Nine impenetrable particles of unequal masses

Point particles of masses 4, 1, 1, 1, 1, 3, 3, 4 and 4 keep that order in a hard box of length 1. H = −Σ(1/mᵢ)∂ᵢ², and ψ vanishes at every contact, so this is a billiard in a 9-simplex. Bound its ground energy E, in units of π².

Bounds are rounded outwards (lower ones down, upper ones up). Percentages come from the printed bounds.

Equal masses m are free fermions with E = 285/m, and adding mass lowers E, so 285/4 ≤ E ≤ 285.

Let s₀, …, s₉ be the gaps. Their product φ is positive, and its local energy Hφ/φ, whose minimum is a lower bound (Barta), is 1/(2s₀s₁) + 2/(s₁s₂) + 2/(s₂s₃) + 2/(s₃s₄) + 2/(s₄s₅) + 2/(3s₅s₆) + 2/(3s₆s₇) + 1/(2s₇s₈) + 1/(2s₈s₉). Apply AM–GM with the weights (5, 8, 7, 7, 8, 4, 5, 4, 6)/54. The resulting monomial is least at s = (5, 13, 15, 14, 15, 12, 9, 9, 10, 6)/108, so π²E ≥ 8×54³/(5⁵·6⁶·7¹⁴·8¹⁶·9¹⁸·10¹⁰·12¹⁶·13¹³·14¹⁴·15³⁵·16⁴·20⁵·24⁶)^(1/54), or E ≥ 90.04.

Dropping the kinetic energy of every (k + 1)-th particle turns it into a wall that may stand anywhere. A block between walls costs e/length², and by Hölder the blocks together cost at least (Σ∛e)³. Unequal blocks are triangles and tetrahedra, certified by finite elements. Their e and all cube roots are rounded down.

k | frozen particles | blocks' masses and e | cost
1 | 1, 3, 5, 7, 9 | (1) 1; (1) 1; (3) 1/3; (4) 1/4 | (1 + 1 + 0.693 + 0.629)³ ≥ 36.66
1 | 2, 4, 6, 8 | (4) 1/4; (1) 1; (1) 1; (3) 1/3; (4) 1/4 | (0.629 + 1 + 1 + 0.693 + 0.629)³ ≥ 61.67
2 | 1, 4, 7 | (1, 1) 5; (1, 3) 3.111; (4, 4) 5/4 | (1.709 + 1.459 + 1.077)³ ≥ 76.49
2 | 2, 5, 8 | (4) 1/4; (1, 1) 5; (3, 3) 5/3; (4) 1/4 | (0.629 + 1.709 + 1.185 + 0.629)³ ≥ 71.57
2 | 3, 6, 9 | (4, 1) 2.812; (1, 1) 5; (3, 4) 1.450 | (1.411 + 1.709 + 1.131)³ ≥ 76.81
3 | 1, 5, 9 | (1, 1, 1) 14; (3, 3, 4) 4.237 | (2.410 + 1.618)³ ≥ 65.35
3 | 2, 6 | (4) 1/4; (1, 1, 1) 14; (3, 4, 4) 3.888 | (0.629 + 2.410 + 1.572)³ ≥ 98.03
3 | 3, 7 | (4, 1) 2.812; (1, 1, 3) 10.12; (4, 4) 5/4 | (1.411 + 2.163 + 1.077)³ ≥ 100.6
3 | 4, 8 | (4, 1, 1) 9.474; (1, 3, 3) 7.330; (4) 1/4 | (2.115 + 1.942 + 0.629)³ ≥ 102.8

Each particle moves in k of its k + 1 rows, so E ≥ 36.66 + 61.67 ≥ 98.33, E ≥ (76.49 + 71.57 + 76.81)/2 ≥ 112.4 and E ≥ (65.35 + 98.03 + 100.6 + 102.8)/3 ≥ 122.2. From above, try Πsᵃ, with a power a for each gap.

gap | adjacent Σ1/m | a | Σ(1/m)/(2a − 1) | mean s
s₀ | 1/4 | 1 | 1/4 | 3/38 = 0.079
s₁ | 1/4 + 1 = 5/4 | 3/2 | 5/8 | 4/38 = 0.105
s₂ | 1 + 1 = 2 | 7/4 | 4/5 | 4.5/38 = 0.118
s₃ | 1 + 1 = 2 | 7/4 | 4/5 | 4.5/38 = 0.118
s₄ | 1 + 1 = 2 | 7/4 | 4/5 | 4.5/38 = 0.118
s₅ | 1 + 1/3 = 4/3 | 3/2 | 2/3 | 4/38 = 0.105
s₆ | 1/3 + 1/3 = 2/3 | 5/4 | 4/9 | 3.5/38 = 0.092
s₇ | 1/3 + 1/4 = 7/12 | 5/4 | 7/18 | 3.5/38 = 0.092
s₈ | 1/4 + 1/4 = 1/2 | 5/4 | 1/3 | 3.5/38 = 0.092
s₉ | 1/4 | 1 | 1/4 | 3/38 = 0.079

With Σ(2a + 1) = 38 and the fourth column's sum, Dirichlet's integral gives π²E ≤ 37×36×(643/120)/4. A polynomial factor improves on it:

degree | terms | E ≤ | excess over 122.2 | time
0 | 1 | 180.8 | 48% | 8 ms
1 | 10 | 174.0 | 42% | 8 ms
2 | 55 | 164.7 | 35% | 10 ms
3 | 220 | 159.0 | 30% | 0.1 s

So 122.2 ≤ E ≤ 159.0, where the lower bound is that of k = 3. The last trial state has the mean gaps (0.068, 0.109, 0.128, 0.129, 0.129, 0.112, 0.089, 0.086, 0.082, 0.068).